A one-dimensional cluster A₃BC with contact forces

The real line holds three bosons A of mass 5, one particle B of mass 3 and one particle C of mass 1. H = Σpᵢ²/2mᵢ + Σgᵢⱼδ(xᵢ − xⱼ) over ten pairs (ħ = 1), where g(AA) = −3, g(AB) = −4, g(AC) = −1 and g(BC) = 1. Is A₃BC stable, and where is the bottom E of its spectrum?

Decimal bounds, including those on the margin of stability, are rounded outwards (lower ones down, upper ones up). Percentages come from the printed bounds.

A pair of reduced mass μ has the cusp exp(−κ|x|), with κ = −μg: κ(AA) = 3 × 5/2 = 15/2, κ(AB) = 4 × 15/8 = 15/2, κ(AC) = 1 × 5/6 = 5/6 and κ(BC) = −1 × 3/4 = −3/4. So A₂ is bound at −½ × 15/2 × 3 = −45/4, AB is bound at −½ × 15/2 × 4 = −15 and AC is bound at −½ × 5/6 × 1 = −5/12.

Hall–Post: the internal kinetic energy is the sum of the pairs' relative ones with weights (mᵢ + mⱼ)/19, and each weight divides that pair's energy. Dropping the BC repulsion leaves E ≥ −3 × (45/4)/(10/19) − 3 × 15/(8/19) − 3 × (5/12)/(6/19) = −4199/24 ≥ −174.9584.

Barta: E is at least the least Hψ/ψ of any positive ψ. The product ψ of the ten cusps cancels every δ, and decays in each gap at the rate a = Σκ of the pairs spanning it. With vᵢ = −∂ᵢ ln ψ/mᵢ, the ten orderings up to reflection have
ordering | a | v | Hψ/ψ = −Σ½mv² | probability, rounded to sum to 1
AAABC | 70/3, 95/3, 25, 7/4 | −14/3, −5/3, 4/3, 31/4, 7/4 | −3779/24 | 0.2057
AAACB | 70/3, 95/3, 25, 87/4 | −14/3, −5/3, 4/3, 13/4, 29/4 | −3599/24 | 0.0165
AABAC | 70/3, 95/3, 281/12, 7/4 | −14/3, −5/3, 11/4, 13/3, 7/4 | −2909/24 | 0.2196
AABCA | 70/3, 95/3, 281/12, 70/3 | −14/3, −5/3, 11/4, 1/12, 14/3 | −9157/72 | 0.0165
AACAB | 70/3, 95/3, 361/12, 87/4 | −14/3, −5/3, 19/12, 5/3, 29/4 | −10687/72 | 0.0138
AACBA | 70/3, 95/3, 361/12, 70/3 | −14/3, −5/3, 19/12, 9/4, 14/3 | −8977/72 | 0.0128
ABAAC | 70/3, 361/12, 281/12, 7/4 | −14/3, −9/4, 4/3, 13/3, 7/4 | −2759/24 | 0.2312
ABACA | 70/3, 361/12, 281/12, 70/3 | −14/3, −9/4, 4/3, 1/12, 14/3 | −8707/72 | 0.0173
ACAAB | 70/3, 281/12, 361/12, 87/4 | −14/3, −1/12, −4/3, 5/3, 29/4 | −10417/72 | 0.0186
BAAAC | 87/4, 361/12, 281/12, 7/4 | −29/4, −5/3, 4/3, 13/3, 7/4 | −3329/24 | 0.2480
The least value, in AAABC, proves E ≥ −3779/24 ≥ −157.4584. The probabilities go as 1/Πa, and averaging with their unrounded values gives E ≤ −132.9849.

The v need not be a gradient. Squaring ∂ᵢ + mᵢvᵢ proves E ≥ −max Σ½mv² whenever the separation speeds of two neighbours, before and after their exchange, add up to at least −2g: 6 for AA, 8 for AB, 2 for AC and −2 for BC. The optimum rounds to this, with v reversed and negated in mirror images.
ordering | v | Σ½mv²
AAABC | −4.48, −1.48, 1.52, 6.88, 1.62 | 133.7418
AAACB | −4.54, −1.54, 1.46, 3.34, 6.6 | 133.7048
AABAC | −4.79, −1.79, 2.22, 4.86, 1.98 | 133.7723
AABCA | −4.74, −1.74, 2.73, −0.03, 4.85 | 133.72405
AACAB | −4.52, −1.52, 1.55, 1.67, 6.77 | 133.77485
AACBA | −4.75, −1.75, 1.33, 2.09, 4.99 | 133.74935
ABAAC | −5.09, −2.42, 1.57, 4.57, 2.02 | 133.96955
ABACA | −5.02, −2.14, 1.39, 0.31, 4.86 | 133.7977
ACAAB | −4.55, −0.19, −1.26, 1.74, 6.86 | 133.9017
BAAAC | −7.05, −1.72, 1.28, 4.28, 1.92 | 133.68495
In BAAAC, for instance, BA has 5.33 + 2.67 = 8 with ABAAC, AA has 2 × 3 = 6 and AC has −2.36 + 4.36 = 2 with BAACA. Hence E ≥ −133.96955.

For an upper bound, let the rate in a gap depend freely on the two groups that it separates: a = 23.7 for A–A₂BC, 21.2 for B–A₃C, 1.9 for C–A₃B, 31.5 for A₂–ABC, 30.7 for AB–A₂C, 24.3 for AC–A₂B and 23.3 for BC–A₃.
ordering | probability | v | Σ½mv² | contacts Σga
AAABC | 0.2220 | −4.74, −1.56, 1.64, 107/15, 1.9 | 147.1 | −71.1 − 94.5 − 93.2 + 1.9 = −256.9
AAACB | 0.0199 | −4.74, −1.56, 1.64, 2.1, 106/15 | 146.1 | −71.1 − 94.5 − 23.3 + 21.2 = −167.7
AABAC | 0.2128 | −4.74, −1.56, 2.4, 4.48, 1.9 | 122.9 | −71.1 − 126 − 97.2 − 1.9 = −296.2
AABCA | 0.0171 | −4.74, −1.56, 2.4, 0.6, 4.74 | 127.2 | −71.1 − 126 + 24.3 − 23.7 = −196.5
AACAB | 0.0151 | −4.74, −1.56, 0.8, 1.9, 106/15 | 146.5 | −71.1 − 31.5 − 30.7 − 84.8 = −218.1
AACBA | 0.0135 | −4.74, −1.56, 0.8, 7/3, 4.74 | 126.9 | −71.1 − 31.5 + 30.7 − 94.8 = −166.7
ABAAC | 0.2184 | −4.74, −7/3, 1.28, 4.48, 1.9 | 120.4 | −94.8 − 122.8 − 72.9 − 1.9 = −292.4
ABACA | 0.0175 | −4.74, −7/3, 1.28, 0.6, 4.74 | 124.8 | −94.8 − 122.8 − 24.3 − 23.7 = −265.6
ACAAB | 0.0196 | −4.74, −0.6, −1.28, 1.9, 106/15 | 144.4 | −23.7 − 24.3 − 92.1 − 84.8 = −224.9
BAAAC | 0.2441 | −106/15, −1.9, 1.28, 4.48, 1.9 | 140.0 | −84.8 − 92.1 − 72.9 − 1.9 = −251.7
The unrounded entries give E ≤ −133.3634, and sums of 3, 8 and 24 such functions, with identical particles told apart and then symmetrized, give −133.4141, −133.4886 and −133.5192 (3.5 s).

Against E ≤ −133.5192, relative gaps are 31% for Hall–Post, 18% for Barta and 0.20% for the unrounded v, whose bound is −133.7846 (30 ms). Dropping the BC repulsion lowers that to −135.715. Uncertified, the optimum's multipliers (and the trial state) give probability 0.247 (0.243) to BAAAC, 0.241 (0.230) to AAABC and 0.205 (0.214) to ABAAC, the trial state's three likeliest orderings, while ⟨δ⟩ is 12.80 (12.88) for AA, 12.39 (12.28) for AB, 1.76 (1.76) for AC and 1.58 (1.62) for BC.

The same bound on the fragments gives thresholds of at least −131.9181 for C + A₃B, at least −55.7844 for A + A₂BC, at least −55.6730 for AC + A₂B, at least −48.6460 for B + A₃C, −45 for BC + A₃, at least −27.8821 for AB + A₂C and at least −26.2562 for A₂ + ABC. So A₃BC is stable, by at least 1.6011, or about 1.2% of |E|.